Weighted cluster bounds for the spinless t–V model on a chain with triangles and five sites per cell at n = 1/2

Spinless fermions move on an infinite one-dimensional lattice with sites A, B, C, D and E in each cell. Each cell's bonds, with the far end's cell offset in brackets, are of four types:
  α: A–B, A–E
  β: B–C, D–E
  γ: B–E
  δ: E–B(1)
Coordination numbers are 2 for A, 4 for B and E, and 1 for C and D.

  H = Σ_bonds [−t T_ij + V q_i q_j],

with T_ij = c†_i c_j + h.c. and q_i = n_i − ½. Here t = 1 and V = 6. There are n = 1/2 fermions per site, or 5/2 per cell, and e is the ground-state energy per site. How well do clusters of 2 to 14 sites bound e from below?

Bounds are rounded outwards (lower ones down, upper ones up), and a tiny safety margin can shift even round values. Unless stated otherwise, gaps and percentages come from the printed numbers.

Single bonds. First write H as a sum of two-site operators h.
  α, 2 per cell (1 = A, 2 = B): h = −T_12 + 6 q_1 q_2. With N = 0 to 2 fermions the lowest levels are 1.5, −2.5 and 1.5.
  β, 2 per cell (1 = B, 2 = C): the same h as α.
  γ, 1 per cell (1 = B, 2 = E): the same h as α.
  δ, 1 per cell (1 = E, 2 = B): the same h as α.
The minima add, so e ≥ [2 × (−2.5) + 2 × (−2.5) − 2.5 − 2.5]/5 = −3.0000.

Upper bounds come from trial states. Uncorrelated sites, filled at random, have energy 0. A Hartree–Fock state in a doubled cell (densities that differ by up to 0.90 on equivalent sites) gives e ≤ −1.40736. A matrix-product state of bond dimension 16 gives e ≤ −1.43801. A gap is the distance from a lower bound to −1.43801, relative to the energy 1.43801 gained over the uncorrelated sites.

Anderson's clusters. Averaging a ground state over the lattice's symmetries keeps its energy and gives equivalent terms equal means. The equivalent sites are B ~ E and C ~ D. So if a cluster operator h has the same total coefficient, for each type of term, as one cell of H − μ Σ q_i, then 5e = ⟨h⟩, which is at least the lowest level λ of h over all sectors of particle number. Each bound has its own best μ, and a cluster's means refer to a mixture of the lowest states of h with the right density. Several clusters (I, II, …) may share h, and then their λ add. In equal sharing, each of them counts once for every symmetric copy that it has per cell. The table gives the lower bound on e when each total is shared equally, and when the shares are optimized. Sites are named by position, so B1 is site B of cell 1.
row | sites | shape | bonds | largest sector | equal weights | optimized | gap | seconds
(a) | A0 B0 E0; D0 E0 B1 | triangle; path | 2α 1γ; 1β 1δ | 3 | −1.82262 | −1.73347 | 21% | <0.1
(b) | A0 B0 C0 E0; A0 B0 E0 B1 | triangle, one dangling site; triangle, one dangling site | 2α 1β 1γ; 2α 1γ 1δ | 6 | −2.01713 | −1.74252 | 21% | 0.1
(c) | A0 B0 D0 E0 B1 | triangle, two dangling sites | 2α 1β 1γ 1δ | 10 | −1.64210 | −1.47727 | 2.7% | 0.1
(d) | A0 B0 C0 D0 E0 B1 | triangle, three dangling sites | 2α 2β 1γ 1δ | 20 | −1.54406 | −1.47726 | 2.7% | 0.1
(e) | A0 B0 D0 E0 A1 B1 E1 | two triangles, one dangling site | 4α 1β 2γ 1δ | 35 | −1.67872 | −1.47610 | 2.6% | 0.3
(f) | E0 A1 B1 C1 D1 E1 B2 | triangle, four dangling sites | 2α 2β 1γ 2δ | 35 | −1.47481 | −1.47480 | 2.6% | <0.1
(g) | A0 B0 D0 E0 A1 B1 C1 E1 | two triangles, two dangling sites | 4α 2β 2γ 1δ | 70 | −1.63982 | −1.44832 | 0.72% | 0.1
(h) | A0 B0 C0 D0 E0 A1 B1 C1 E1 | two triangles, three dangling sites | 4α 3β 2γ 1δ | 126 | −1.56486 | −1.44585 | 0.55% | 0.5
(i) | A0 B0 E0 A1 B1 C1 E1 A2 B2 E2 | three triangles, one dangling site | 6α 1β 3γ 2δ | 252 | −1.74022 | −1.47610 | 2.6% | 2
(j) | A0 B0 D0 E0 A1 B1 C1 D1 E1 B2 | two triangles, four dangling sites | 4α 3β 2γ 2δ | 252 | −1.55215 | −1.44475 | 0.47% | 0.8
(k) | A0 B0 D0 E0 A1 B1 C1 D1 E1 A2 B2 E2 | three triangles, three dangling sites | 6α 3β 3γ 2δ | 924 | −1.58463 | −1.44468 | 0.46% | 5
(l) | E0 A1 B1 C1 D1 E1 A2 B2 C2 D2 E2 B3 | two triangles, six dangling sites | 4α 4β 2γ 3δ | 924 | −1.46922 | −1.44398 | 0.42% | 1
(m) | A0 B0 E0 A1 B1 D1 E1 A2 B2 C2 E2 A3 B3 E3 | four triangles, two dangling sites | 8α 2β 4γ 3δ | 3432 | −1.72575 | −1.44819 | 0.71% | 31
(n) | A0 B0 C0 D0 E0 A1 B1 C1 D1 E1 A2 B2 C2 E2 | three triangles, five dangling sites | 6α 5β 3γ 2δ | 3432 | −1.52036 | −1.44022 | 0.15% | 12
With equal weights (b), (e), (g), (h), (i), (j), (k), (m) and (n) each lose to some smaller cluster. Optimized, (g) with 8 sites beats every equal-weight row. At equal size, optimized (f) beats (e), (j) beats (i), (l) beats (k) and (n) beats (m) despite having fewer bonds.

Number the sites as listed, from 1. Row (a) has bonds α 12 13, γ 23 in I and β 12, δ 23 in II. Its optimized weights, at μ = 1, round to
  h on I = −2(T_12 + T_13)/2 − T_23 + 12(q_1 q_2 + q_1 q_3)/2 + 6 q_2 q_3 − q_1 − 2(q_2 + q_3)/2.
  h on II = −2 T_12 − T_23 + 12 q_1 q_2 + 6 q_2 q_3 − 0.79 q_2 + 0.79 q_3 − 2 q_1.
With 0, 1, 2, … fermions the lowest levels are about 6.00, −3.000, −3.000, 3.00 on I; 5.50, −5.665, −5.670, 3.50 on II. The proved minima give e ≥ [−3.00001 − 5.66964]/5 = −1.73393. A separate certificate, not shown, has less rounded coefficients, and its own minima over all particle numbers give −1.73347.

Row (c) has bonds α 12 14, β 34, γ 24, δ 45. Its optimized weights, at μ = 0.29, round to
  h = −0.1 T_12 − 1.9 T_14 − 2 T_34 − T_24 − T_45 + 5.03 q_1 q_2 + 6.97 q_1 q_4 + 12 q_3 q_4 + 6 q_2 q_4 + 6 q_4 q_5 − 0.29 q_1 − 0.05 q_2 − 0.75 q_4 + 0.22 q_5 − 0.58 q_3.
The levels are about 9.72, −7.383, −7.385, −7.388, −7.388, 8.27. The proved minimum gives e ≥ −7.38795/5 = −1.47759. A separate certificate with less rounded coefficients gives −1.47727.

Row (g) has bonds α 12 14 56 58, β 34 67, γ 24 68, δ 46. In its certificate, at μ = 0, h is the sum over rows of the coefficient times the average of the operators.
operators | equal share | mean at equal shares (uncertified) | optimized coefficient, rounded
T_ij on α bonds, total −2:
  T_12, T_58 | 1/2 | 0.99 | −0.04
  T_14, T_56 | 1/2 | 0.08 | −1.96
q_i q_j on α bonds, total 12:
  q_1 q_2, q_5 q_8 | 1/2 | −0.25 | 5.08
  q_1 q_4, q_5 q_6 | 1/2 | −0.002 | 6.92
q_i on B and E, total 0:
  q_2, q_8 | 1/2 | −0.004 | 0.14
  q_4, q_6 | 1/2 | 0.01 | −0.14
The terms that leave no choice add −2(T_34 + T_67)/2 − (T_24 + T_68)/2 − T_46 + 12(q_3 q_4 + q_6 q_7)/2 + 6(q_2 q_4 + q_6 q_8)/2 + 6 q_4 q_6.
The levels are about 9.00, −1.59, −5.87, −7.245, −7.243, −7.09, −5.67, −1.46, 9.00. The proved minimum gives e ≥ −7.24461/5 ≥ −1.44893. A separate certificate with less rounded coefficients gives −1.44832. Equal weights let ⟨T_12⟩ exceed ⟨T_14⟩ by 0.91, and the optimum brings both to about 0.28.

Reweighting (g) gains 0.19150, or 95% of its gap at equal weights. By the unrounded bounds of separate runs, reweighting only T_ij gives 85% of that gain, only q_i q_j gives 52% and only q_i gives under 1%. Reweighting all but T_ij gives 52%, all but q_i q_j gives 86% and all but q_i gives 99%.

The gap 0.01031 of (g) splits among the terms of H by the difference of their uncertified means:
term | coefficient per site | mean in the bound | in the best trial state | part of the gap
T_ij on α bonds | −0.4 | 0.28231 | 0.27825 | 0.00162
T_ij on β bonds | −0.4 | 0.62255 | 0.61061 | 0.00478
T_ij on γ bonds | −0.2 | 0.10201 | 0.07778 | 0.00485
T_ij on δ bonds | −0.2 | 0.19940 | 0.18687 | 0.00251
q_i q_j on α bonds | 2.4 | −0.13136 | −0.14759 | −0.03895
q_i q_j on β bonds | 2.4 | −0.22680 | −0.22867 | −0.00449
q_i q_j on γ bonds | 1.2 | 0.01926 | 0.05315 | 0.04067
q_i q_j on δ bonds | 1.2 | −0.15800 | −0.15858 | −0.00070
These approximate parts add up to 0.01029.

Result: −1.44022 ≤ e ≤ −1.43801, a gap of 0.15%. The lower bound comes from row (n), by a separate certificate that is not shown. The best mean-field energy found, −1.40736, is too high by 0.03065 to 0.03286.